Adsorbed layer on the centred rectangular lattice, with V₁, V₂, V₃ and W

The infinite centred rectangular lattice consists of the integer points (x, y) with x + y even, with metric R² = x² + 2y². Each site has an occupation n = 0 or 1, and H = Σ V nᵢnⱼ + Σ W nᵢnⱼnₖ, counting each pair once, with couplings labelled by symmetry class. The particles model adatoms on the long-bridge sites of a bcc(110) face, ignoring any lower symmetry of the substrate. W acts on every image of the straight row (0,0), (1,1), (2,2) (2 per site).

class | R² | example | pairs per site
1 | 3 | (0,0) to (1,1) | 2
2 | 4 | (0,0) to (2,0) | 1
3 | 8 | (0,0) to (0,2) | 1

Bound the least energy per site E₀ at each coverage θ from 0 to 1, for (V₁, V₂, V₃, W) = (20, 7, −8, 1), (6, 3, 3, −1), (3, 1, 1, 1), (10, 4, 1, 3), (10, 7, 4, −1), (12, 6, 4, 1), (12, 4, 4, 1), (3, 3, −1, −2), (4, 1, 4, 1) and (6, 6, 2, 3).

With spatial averages θ = ⟨n⟩, P = ⟨nᵢnⱼ⟩ and T = ⟨nᵢnⱼnₖ⟩, the energy per site is E = 2V₁P₁ + V₂P₂ + V₃P₃ + 2WT. An inequality that holds in every state of a small cluster can be averaged over all the cluster's symmetry images. That makes it a linear constraint on these moments in any configuration, periodic or not. Below, a, b, c, … are the values on a cluster's sites, in order, and brackets give the classes of their pairs. Coexisting domains of two structures attain the chord between their points (θ, E). Kanamori's method proves a chord to be E₀ by writing E minus the chord as a sum of nonnegative terms.

For (20, 7, −8, 1), E = 40P₁ + 7P₂ − 8P₃ + 2T. A search of periodic cells suggests these structures, with moments (θ, P₁, P₂, P₃, T):
I: the empty lattice; (0, 0, 0, 0, 0); E = 0
II: particles only where x ≡ 0 mod 3 (3-site cell); (1/3, 0, 0, 1/3, 0); E = −8/3
III: particles only where x ≡ 0 mod 2 (2-site cell); (1/2, 0, 1/2, 1/2, 0); E = −1/2
IV: vacancies only where x ≡ 0 mod 3 (3-site cell); (2/3, 1/3, 1/3, 2/3, 0); E = 31/3
V: the full lattice; (1, 1, 1, 1, 1); E = 41

On the pair a (0,0), b (0,2) [in class 3], L₁ = ⟨b(1−a)⟩ = θ − P₃ ≥ 0.
Chord I–II is exact, as E + 8θ = 8L₁ + 40P₁ + 7P₂ + 2T ≥ 0.
On the triangle a (0,0), b (2,0), c (1,1) [ac, bc in class 1; ab in 2], the integer N = a+b+c has ⟨N⟩ = 3θ and ⟨N²⟩ = 3θ + 4P₁ + 2P₂, so (N−1)(N−2) ≥ 0 gives L₂ = 1 − 3θ + 2P₁ + P₂ ≥ 0.
Chord II–III is exact, as E − (13θ − 7) = 8L₁ + 7L₂ + 26P₁ + 2T ≥ 0.
On (0,0), (1,1) [in class 1], L₃ = ⟨(1−a)(1−b)⟩ = 1 − 2θ + P₁ ≥ 0.
Chord III–IV is exact, as E − (65θ − 33) = 8L₁ + 7L₂ + 26L₃ + 2T ≥ 0.
On (0,0), (2,0) [in class 2], L₄ = ⟨(1−a)(1−b)⟩ = 1 − 2θ + P₂ ≥ 0.
On (0,0), (1,1), (2,2) [ab, bc in class 1; abc in T], L₅ = ⟨b(1−a)(1−c)⟩ = θ − 2P₁ + T ≥ 0.
Chord IV–V is exact, as E − (92θ − 51) = 8L₁ + 44L₃ + 7L₄ + 2L₅ ≥ 0.

So at chemical potential μ the ground state has θ = 1/3 for −8 < μ < 13, θ = 1/2 for 13 < μ < 65 and θ = 2/3 for 65 < μ < 92. A linear program at fixed θ also bounds E₀, starting from the range that the one-site moment leaves each term alone (Fréchet's inequalities). The table gives its bound at the θ of II, III and IV as larger clusters are admitted, and the worst gap there, relative to the 21/2 by which III beats a random arrangement with the same θ, which has E = 10.

θ | 1/3 | 1/2 | 2/3 | gap
each term alone (Fréchet) | −8/3 | −4 | 31/3 | 33%
plus L on ≤ 3 sites | −8/3 | −1/2 | 31/3 | 0

For (6, 3, 3, −1), E = 12P₁ + 3P₂ + 3P₃ − 2T. The candidates are:
I: θ = 0, E = 0
VI: particles only at (0,0), with periods (2,2), (2,−2) (4-site cell); (1/4, 0, 0, 0, 0); E = 0
VII: particles only where x − y ≡ 0 mod 4 (2-site cell); (1/2, 1/4, 0, 0, 1/4); E = 5/2
VIII: vacancies only at (0,0), with periods (2,2), (2,−2) (4-site cell); (3/4, 1/2, 1/2, 1/2, 1/2); E = 8
V: θ = 1, E = 16

On the sites of L₅, ⟨ab(1−c) + bc(1−a)⟩ = 2P₁ − 2T, so L₆ = P₁ − T ≥ 0.
Chord I–VI is exact, as E = 2L₆ + 10P₁ + 3P₂ + 3P₃ ≥ 0.
On the rhombus a (1,−1), b (0,0), c (2,0), d (1,1) [ab, ac, bd, cd in 1; bc in 2; ad in 3], N = a+b+c+d has ⟨N⟩ = 4θ and ⟨N²⟩ = 4θ + 8P₁ + 2P₂ + 2P₃, so (N−1)(N−2) ≥ 0 gives L₇ = 1 − 4θ + 4P₁ + P₂ + P₃ ≥ 0.
Chord VI–VII is exact, as E − (10θ − 5/2) = 2L₆ + (5/2)L₇ + (1/2)P₂ + (1/2)P₃ ≥ 0.
On the sites of L₁, L₈ = ⟨(1−a)(1−b)⟩ = 1 − 2θ + P₃ ≥ 0.
On the sites of L₇, N = a+b+c+d has ⟨N⟩ = 4θ and ⟨N²⟩ = 4θ + 8P₁ + 2P₂ + 2P₃, so (N−2)(N−3) ≥ 0 gives L₉ = 3 − 8θ + 4P₁ + P₂ + P₃ ≥ 0.
Chord VII–VIII is exact, as E − (22θ − 17/2) = (1/2)L₄ + 2L₆ + (1/2)L₈ + (5/2)L₉ ≥ 0.
Chord VIII–V is exact, as E − (32θ − 16) = 10L₃ + 3L₄ + 2L₆ + 3L₈ ≥ 0.
So θ = 1/4 for 0 < μ < 10, θ = 1/2 for 10 < μ < 22 and θ = 3/4 for 22 < μ < 32. At θ = 1/2 the linear program's bound, with Fréchet's inequalities always kept, drops from 5/2 to 2 without L₆. No other single L matters there.

For (3, 1, 1, 1), E = 6P₁ + P₂ + P₃ + 2T. The candidates are:
I: θ = 0, E = 0
VI: θ = 1/4, E = 0
III: θ = 1/2, E = 1
IV: θ = 2/3, E = 3
IX: vacancies only where 2x + y ≡ 0 mod 5 (5-site cell); (4/5, 3/5, 3/5, 3/5, 2/5); E = 28/5
V: θ = 1, E = 10

Chord I–VI is exact, as E = 6P₁ + P₂ + P₃ + 2T ≥ 0.
Chord VI–III is exact, as E − (4θ − 1) = L₇ + 2P₁ + 2T ≥ 0.
Chord III–IV is exact, as E − (12θ − 5) = 2L₃ + L₉ + 2T ≥ 0.
On a (0,0), b (2,0), c (1,1), d (0,2), e (2,2), add these lines, whose means follow the arrows:
  −c − 2(a + b + d + e) → −9θ
  ab + de → 2P₂
  ad + be → 2P₃
  ace + bcd → 2T
Over 2⁵ states the least sum is −4, so L₁₀ = 4 − 9θ + 2P₂ + 2P₃ + 2T ≥ 0.
Chord IV–IX is exact, as E − ((39/2)θ − 10) = 8L₃ + L₅ + (1/2)L₁₀ ≥ 0.
Chord IX–V is exact, as E − (22θ − 12) = 10L₃ + L₄ + 2L₅ + L₈ ≥ 0.
So θ = 1/4 for 0 < μ < 4, θ = 1/2 for 4 < μ < 12, θ = 2/3 for 12 < μ < 39/2 and θ = 4/5 for 39/2 < μ < 22.

For (10, 4, 1, 3), E = 20P₁ + 4P₂ + P₃ + 6T. The candidates are:
I: θ = 0, E = 0
VI: θ = 1/4, E = 0
II: θ = 1/3, E = 1/3
III: θ = 1/2, E = 5/2
IV: θ = 2/3, E = 26/3
IX: θ = 4/5, E = 87/5
V: θ = 1, E = 31

Chord I–VI is exact, as E = 20P₁ + 4P₂ + P₃ + 6T ≥ 0.
Chord VI–II is exact, as E − (4θ − 1) = L₇ + 16P₁ + 3P₂ + 6T ≥ 0.
Chord II–III is exact, as E − (13θ − 4) = 3L₂ + L₇ + 10P₁ + 6T ≥ 0.
Chord III–IV is exact, as E − (37θ − 16) = 3L₁ + 4L₃ + 4L₉ + 6T ≥ 0.
Chord IV–IX is exact, as E − ((131/2)θ − 35) = 30L₃ + 3L₄ + 5L₅ + (1/2)L₁₀ ≥ 0.
Chord IX–V is exact, as E − (68θ − 37) = 32L₃ + 4L₄ + 6L₅ + L₈ ≥ 0.
So θ = 1/4 for 0 < μ < 4, θ = 1/3 for 4 < μ < 13, θ = 1/2 for 13 < μ < 37, θ = 2/3 for 37 < μ < 131/2 and θ = 4/5 for 131/2 < μ < 68.

For (10, 7, 4, −1), E = 20P₁ + 7P₂ + 4P₃ − 2T. The candidates are:
I: θ = 0, E = 0
VI: θ = 1/4, E = 0
II: θ = 1/3, E = 4/3
VII: θ = 1/2, E = 9/2
VIII: θ = 3/4, E = 29/2
V: θ = 1, E = 29

Chord I–VI is exact, as E = 2L₆ + 18P₁ + 7P₂ + 4P₃ ≥ 0.
Chord VI–II is exact, as E − (16θ − 4) = 2L₆ + 4L₇ + 2P₁ + 3P₂ ≥ 0.
Chord II–VII is exact, as E − (19θ − 5) = L₂ + 2L₆ + 4L₇ + 2P₂ ≥ 0.
On a (0,0), b (2,0), c (−1,1), d (1,1), e (0,2), add:
  −(b + e) − 2(a + c + d) → −8θ
  ac + ad + bd + ce + de → 5P₁
  ab + cd → 2P₂
  −bde → −T
Over 2⁵ states the least sum is −3, so L₁₁ = 3 − 8θ + 5P₁ + 2P₂ − T ≥ 0.
Chord VII–VIII is exact, as E − (40θ − 31/2) = 2L₄ + (3/2)L₆ + 4L₉ + (1/2)L₁₁ ≥ 0.
Chord VIII–V is exact, as E − (58θ − 29) = 18L₃ + 7L₄ + 2L₆ + 4L₈ ≥ 0.
So θ = 1/4 for 0 < μ < 16, θ = 1/3 for 16 < μ < 19, θ = 1/2 for 19 < μ < 40 and θ = 3/4 for 40 < μ < 58.

For (12, 6, 4, 1), E = 24P₁ + 6P₂ + 4P₃ + 2T. The candidates are:
I: θ = 0, E = 0
VI: θ = 1/4, E = 0
II: θ = 1/3, E = 4/3
III: θ = 1/2, E = 5
IV: θ = 2/3, E = 38/3
X: vacancies only where 3x − y ≡ 0 mod 8 (4-site cell); (3/4, 1/2, 1/2, 1/2, 3/8); E = 71/4
IX: θ = 4/5, E = 106/5
V: θ = 1, E = 36

Chord I–VI is exact, as E = 24P₁ + 6P₂ + 4P₃ + 2T ≥ 0.
Chord VI–II is exact, as E − (16θ − 4) = 4L₇ + 8P₁ + 2P₂ + 2T ≥ 0.
Chord II–III is exact, as E − (22θ − 6) = 2L₁ + 6L₇ + 2T ≥ 0.
Chord III–IV is exact, as E − (46θ − 18) = 2L₁ + 6L₉ + 2T ≥ 0.
Chord IV–X is exact, as E − (61θ − 28) = 16L₃ + 2L₄ + 2L₉ + L₁₀ ≥ 0.
Chord X–IX is exact, as E − (69θ − 34) = 24L₃ + 4L₄ + 2L₈ + L₁₀ ≥ 0.
Chord IX–V is exact, as E − (74θ − 38) = 28L₃ + 6L₄ + 2L₅ + 4L₈ ≥ 0.
So θ = 1/4 for 0 < μ < 16, θ = 1/3 for 16 < μ < 22, θ = 1/2 for 22 < μ < 46, θ = 2/3 for 46 < μ < 61, θ = 3/4 for 61 < μ < 69 and θ = 4/5 for 69 < μ < 74.

For (12, 4, 4, 1), E = 24P₁ + 4P₂ + 4P₃ + 2T. The candidates are:
I: θ = 0, E = 0
VI: θ = 1/4, E = 0
III: θ = 1/2, E = 4
IV: θ = 2/3, E = 12
X: θ = 3/4, E = 67/4
IX: θ = 4/5, E = 20
V: θ = 1, E = 34

Chord I–VI is exact, as E = 24P₁ + 4P₂ + 4P₃ + 2T ≥ 0.
Chord VI–III is exact, as E − (16θ − 4) = 4L₇ + 8P₁ + 2T ≥ 0.
Chord III–IV is exact, as E − (48θ − 20) = 8L₃ + 4L₉ + 2T ≥ 0.
Chord IV–X is exact, as E − (57θ − 26) = 16L₃ + 2L₉ + L₁₀ ≥ 0.
Chord X–IX is exact, as E − (65θ − 32) = 24L₃ + 2L₄ + 2L₈ + L₁₀ ≥ 0.
Chord IX–V is exact, as E − (70θ − 36) = 28L₃ + 4L₄ + 2L₅ + 4L₈ ≥ 0.
So θ = 1/4 for 0 < μ < 16, θ = 1/2 for 16 < μ < 48, θ = 2/3 for 48 < μ < 57, θ = 3/4 for 57 < μ < 65 and θ = 4/5 for 65 < μ < 70.

For (3, 3, −1, −2), E = 6P₁ + 3P₂ − P₃ − 4T. The candidates are:
I: θ = 0, E = 0
II: θ = 1/3, E = −1/3
VII: θ = 1/2, E = 1/2
VIII: θ = 3/4, E = 2
V: θ = 1, E = 4

Chord I–II is exact, as E + θ = L₁ + 4L₆ + 2P₁ + 3P₂ ≥ 0.
On a (−2,0), b (0,0), c (2,0), d (−1,1), e (1,1), f (0,2), add:
  f − 2(a + c + d + e) − 3b → −10θ
  2(ad + ce) + bd + be + df + ef → 8P₁
  2(ab + bc) + de → 5P₂
  −2bf → −2P₃
  −2(adf + cef) → −4T
Over 2⁶ states the least sum is −4, so L₁₂ = 4 − 10θ + 8P₁ + 5P₂ − 2P₃ − 4T ≥ 0.
Chord II–VII is exact, as E − (5θ − 2) = 2L₆ + (1/2)L₁₂ + (1/2)P₂ ≥ 0.
Chord VII–VIII is exact, as E − (6θ − 5/2) = (1/2)L₄ + 2L₆ + (1/2)L₁₂ ≥ 0.
On a (0,0), b (2,0), c (1,1), d (0,2) [bc, cd in 1; ab in 2; ad in 3; bcd in T], L₁₃ = ⟨(1−b)(1−c)(1−d) + ab(1−d) + d(1−a)(1−b)⟩ = 1 − 2θ + 2P₁ + P₂ − P₃ − T ≥ 0.
Chord VIII–V is exact, as E − (8θ − 4) = L₃ + 2L₄ + 3L₆ + L₁₃ ≥ 0.
So θ = 1/3 for −1 < μ < 5, θ = 1/2 for 5 < μ < 6 and θ = 3/4 for 6 < μ < 8. At θ = 1/3 the linear program's bound drops from −1/3 to −19/21 without L₆. No other single L matters there.

For (4, 1, 4, 1), E = 8P₁ + P₂ + 4P₃ + 2T. The candidates are:
I: θ = 0, E = 0
VI: θ = 1/4, E = 0
XI: particles only where y ≡ 0 mod 3 (3-site cell); (1/3, 0, 1/3, 0, 0); E = 1/3
XII: particles only where 2x + y ≡ 0, 1 mod 5 (5-site cell); (2/5, 1/10, 1/5, 0, 0); E = 1
XIII: particles only where 3x − y ≡ 0, 2 mod 8 (4-site cell); (1/2, 1/8, 1/4, 1/4, 0); E = 9/4
XIV: vacancies only where y ≡ 0 mod 3 (3-site cell); (2/3, 1/3, 2/3, 1/3, 0); E = 14/3
IX: θ = 4/5, E = 43/5
V: θ = 1, E = 15

Chord I–VI is exact, as E = 8P₁ + P₂ + 4P₃ + 2T ≥ 0.
Chord VI–XI is exact, as E − (4θ − 1) = L₇ + 4P₁ + 3P₃ + 2T ≥ 0.
On (0,0), (1,1), (0,2) [ab, bc in 1; ac in 3], (a+b+c−1)(a+b+c−2) ≥ 0 gives L₁₄ = 1 − 3θ + 2P₁ + P₃ ≥ 0.
Chord XI–XII is exact, as E − (10θ − 3) = L₇ + 2L₁₄ + P₃ + 2T ≥ 0.
On a (1,−1), b (0,0), c (2,0), d (1,1), e (0,2), f (2,2), g (1,3), add:
  −(a + g) − 2(b + c + e + f) − 3d → −13θ
  ab + ac + bd + cd + de + df + eg + fg → 8P₁
  bc + ef → 2P₂
  ad + be + cf + dg → 4P₃
  bdf + cde → 2T
Over 2⁷ states the least sum is −4, so L₁₅ = 4 − 13θ + 8P₁ + 2P₂ + 4P₃ + 2T ≥ 0.
Chord XII–XIII is exact, as E − ((25/2)θ − 4) = 2L₁₄ + (1/2)L₁₅ + T ≥ 0.
On the sites of L₁₀, add:
  −2(a + b + d + e) − 3c → −11θ
  ac + bc + cd + ce → 4P₁
  ab + de → 2P₂
  ad + be → 2P₃
  ace + bcd → 2T
Over 2⁵ states the least sum is −4, so L₁₆ = 4 − 11θ + 4P₁ + 2P₂ + 2P₃ + 2T ≥ 0.
Chord XIII–XIV is exact, as E − ((29/2)θ − 5) = 3L₁₄ + (1/2)L₁₆ + T ≥ 0.
Chord XIV–IX is exact, as E − ((59/2)θ − 15) = 10L₃ + L₅ + 3L₈ + (1/2)L₁₀ ≥ 0.
Chord IX–V is exact, as E − (32θ − 17) = 12L₃ + L₄ + 2L₅ + 4L₈ ≥ 0.
So θ = 1/4 for 0 < μ < 4, θ = 1/3 for 4 < μ < 10, θ = 2/5 for 10 < μ < 25/2, θ = 1/2 for 25/2 < μ < 29/2, θ = 2/3 for 29/2 < μ < 59/2 and θ = 4/5 for 59/2 < μ < 32.

For (6, 6, 2, 3), E = 12P₁ + 6P₂ + 2P₃ + 6T. The candidates are:
I: θ = 0, E = 0
VI: θ = 1/4, E = 0
II: θ = 1/3, E = 2/3
XV: particles only where 2x + y ≡ 0, 2 mod 5 (5-site cell); (2/5, 1/10, 0, 1/5, 0); E = 8/5
XIII: θ = 1/2, E = 7/2
IV: θ = 2/3, E = 22/3
IX: θ = 4/5, E = 72/5
V: θ = 1, E = 26

Chord I–VI is exact, as E = 12P₁ + 6P₂ + 2P₃ + 6T ≥ 0.
Chord VI–II is exact, as E − (8θ − 2) = 2L₇ + 4P₁ + 4P₂ + 6T ≥ 0.
Chord II–XV is exact, as E − (14θ − 4) = 2L₂ + 2L₇ + 2P₂ + 6T ≥ 0.
On a (0,0), b (2,0), c (−1,1), d (1,1), e (3,1), f (0,2), g (2,2), add:
  −(c + e) − 2(a + b + f + g) − 3d → −13θ
  ac + ad + bd + be + cf + df + dg + eg → 8P₁
  ab + cd + de + fg → 4P₂
  af + bg → 2P₃
  adg + bdf → 2T
Over 2⁷ states the least sum is −4, so L₁₇ = 4 − 13θ + 8P₁ + 4P₂ + 2P₃ + 2T ≥ 0.
Chord XV–XIII is exact, as E − (19θ − 6) = 2L₂ + L₁₇ + 4T ≥ 0.
Chord XIII–IV is exact, as E − (23θ − 8) = 4L₂ + L₁₆ + 4T ≥ 0.
Chord IV–IX is exact, as E − (53θ − 28) = 20L₃ + 4L₄ + 4L₅ + L₁₀ ≥ 0.
Chord IX–V is exact, as E − (58θ − 32) = 24L₃ + 6L₄ + 6L₅ + 2L₈ ≥ 0.
So θ = 1/4 for 0 < μ < 8, θ = 1/3 for 8 < μ < 14, θ = 2/5 for 14 < μ < 19, θ = 1/2 for 19 < μ < 23, θ = 2/3 for 23 < μ < 53 and θ = 4/5 for 53 < μ < 58.

The searches whose results were kept took 0.8 s.